Three-photon Rabi model: can a converged truncation be trusted?

A doublet (σz = ±1, σ₊ = σ₋† = |↑⟩⟨↓|) couples to an untruncated oscillator a. In units of a's quantum,
H = a†a + 2.5σz + 0.03(a³ + a†³)(σ₊ + σ₋).
Among the states that H connects to |2,↓⟩ (two quanta), the lowest level seems to settle when a few are kept. Is that plateau the sector's ground energy?

Bounds are rounded outwards (lower ones down, upper ones up).

a³σ₊ annihilates |2,↓⟩, and a†³σ₊ and a†³σ₋ alternately generate |2,↓⟩, |5,↑⟩, |8,↓⟩, |11,↑⟩, |14,↓⟩, …. In this chain d(n) = ⟨n|H|n⟩ and β(n) = ⟨n−1|H|n⟩², counting sites from 0.
|6j+2,↓⟩: d(2j) = (6j+2) − 2.5 = 6j − 0.5, β(2j) = 0.0009(6j+2)(6j+1)(6j).
|6j+5,↑⟩: d(2j+1) = (6j+5) + 2.5 = 6j + 7.5, β(2j+1) = 0.0009(6j+5)(6j+4)(6j+3).
Thus d = −0.5, 7.5, 5.5, 13.5, 11.5, 19.5, 17.5, 25.5, … and β = 0, 0.054, 0.3024, 0.891, 1.9656, 3.672, 6.156, 9.5634, ….

Cut after sites 1, 2, 3, 4, 6 and 8, the chain gives the upper bounds −0.50674431, −0.50678695, −0.50678741, −0.50678741, −0.50678741 and −0.50678741.

Further along, a flat wave of alternating sign has about this energy:
n | (d(n) + d(n+1))/2 | β(n+1) | β(n+2) | mean d minus both √β
2 | 9.5 | 0.891 | 1.9656 | 7.15
4 | 15.5 | 3.672 | 6.156 | 11.1
10 | 33.5 | 35.343 | 45.5544 | 20.8
20 | 63.5 | 235.872 | 270.6264 | 31.7
40 | 123.5 | 1715.85 | 1843.4304 | 39.1
100 | 303.5 | 25284.744 | 26040.7224 | −16.9
200 | 603.5 | 198313.434 | 201283.1424 | −290
400 | 1203.5 | 1570802.814 | 1582573.9824 | −1308
1000 | 3003.5 | 24397326.954 | 24470494.5024 | −6883

Far out, d grows as 6j and √β as √0.1944·j^(3/2). Put the amplitudes 1, −1, … on the 2 sites from n = 2j, which have one link between them. The energy is (Σd − 2Σ√β)/2:
j | Σd | Σ√β ≥ | energy ≤
20 | 247 | 41.42 | 82.1
100 | 1207 | 445.32 | 158.2
200 | 2407 | 1253.31 | −49.8
400 | 4807 | 3536.08 | −1132.5
2000 | 24007 | 39455.74 | −27452.2
Its leading term is (0 − 2·√0.1944/2)j^(3/2) ≈ −0.441j^(3/2), which tends to −∞. So H has no lower bound in this sector, and −0.50678741 is not a ground-state energy.

Longer cuts give −0.50678741 after site 90, −98.88 after site 150 and −666 after site 300.